Inner projections for two electrons in a three-dimensional trap, with screened Coulomb repulsion

Two electrons in ℝ³ have H = ½(p₁² + p₂² + r₁² + r₂²) + V in oscillator units, with V = 100/(r + r³) at distance r. E is the lowest level with relative angular momentum 3 (a triplet) and an unexcited centre of mass.

Bounds are rounded outwards (lower ones down, upper ones up). Gaps come from the printed numbers.

Write the state as f(r) times the free r³ exp(−r²/4). On f, H = 6 + K + V, and means ⟨…⟩ have the weight r⁸ exp(−r²/2). Here Krᵏ = k rᵏ − k(k + 7) rᵏ⁻², so Kr = −8/r + r and Kr² = −18 + 2r². Its levels are 0, 2, 4, 6, … ⟨Krᵏ⟩ = 0 and ⟨r⟩ = μ = (128/35)√(2/π) ≈ 2.917978 give ⟨r⁻¹⟩ = (1/8)μ, ⟨r²⟩ = 9, ⟨r³⟩ = 10μ, ⟨r⁴⟩ = 99, ⟨r⁵⟩ = 120μ, ⟨r⁶⟩ = 1287 and ⟨r⁷⟩ = 1680μ.

Schwarz's inequality gives V ≥ |g⟩⟨g|/⟨g²/V⟩ for any g. Choosing g = (K − ε)f makes this weaker repulsion solvable: it lifts as many of K's levels above ε as the quadratic form G = ⟨fg⟩ + ⟨g²/V⟩ has negative directions. Try f = 1 + (25/2)r, with Kf = −100/r + (25/2)r and 1/V = (r + r³)/100:
⟨f²⟩ = ⟨1 + 25r + (625/4)r²⟩ = 1 + 25μ + 5625/4 = 5629/4 + 25μ
⟨f Kf⟩ = ⟨−100/r − 1250 + (25/2)r + (625/4)r²⟩ = −(25/2)μ − 1250 + (25/2)μ + 5625/4 = 625/4
⟨(r + r³)f²⟩ = ⟨r + 25r² + (629/4)r³ + 25r⁴ + (625/4)r⁵⟩ = μ + 225 + (3145/2)μ + 2475 + 18750μ = 2700 + (40647/2)μ
⟨(r + r³)f Kf⟩ = ⟨−100 − 1250r − (175/2)r² − (4375/4)r³ + (25/2)r⁴ + (625/4)r⁵⟩ = 350 + (13125/2)μ
⟨(r + r³)(Kf)²⟩ = ⟨10000/r + 7500r − (9375/4)r³ + (625/4)r⁵⟩ = 1250μ + 7500μ − (46875/2)μ + 18750μ = (8125/2)μ.
So G ≈ 274.79 − 1870.2ε + 620.04ε², negative from 0.155 to 2.861. K's next level is 2, so this proves only E − 6 ≥ 2.

At ε = 2.718, two levels must be lifted:
f = 1 + 0.2519r − 0.1481r²
g = −2.0152/r − 0.0522 − 0.4327642r + 0.1063358r²
⟨fg⟩ ≈ −0.5870
⟨g²/V⟩ ≈ 0.2876;
f = 1 − 1.155r + 0.3526r²
g = 9.24/r − 9.0648 + 1.98429r − 0.2531668r²
⟨fg⟩ ≈ ⟨9.24/r − 19.737 + 15.712158r − 5.7412702r² + 0.99206831r³ − 0.089266614r⁴⟩ ≈ −2.07950
⟨g²/V⟩ ≈ ⟨0.853776/r − 1.675175 + 2.0421788r − 2.0817041r² + 1.273675r³ − 0.41657619r⁴ + 0.085913131r⁵ − 0.010047127r⁶ + 0.00064093429r⁷⟩ ≈ 2.07889.
G ≈ [[−0.2994, −0.000161], [−0.000161, −0.00061]] is negative definite, so E − 6 ≥ 2.718. Bazley's projection on 1, 2, 4, 8 and 16 of K's eigenfunctions gives 2.000, 2.686, 2.72532, 2.72585728 and 2.725857622.

Building f from the first n of 1, r, r², …, with Rayleigh–Ritz in the same, encloses E − 6. Gaps are relative to V's shift of this level, about 2.73.
n | lower | upper | gap | time
2 | 2.56 | 2.99 | 16% | 9 ms
3 | 2.718 | 2.735 | 0.62% | 10 ms
4 | 2.72574 | 2.72594 | 0.0073% | 10 ms
6 | 2.72585731 | 2.72585810 | 2.9×10⁻⁵% | 20 ms
8 | 2.72585755 | 2.72585770 | 5.5×10⁻⁶% | 30 ms
12 | 2.72585765649 | 2.72585765682 | 1.2×10⁻⁸% | 60 ms
So 8.72585765649 ≤ E ≤ 8.72585765682.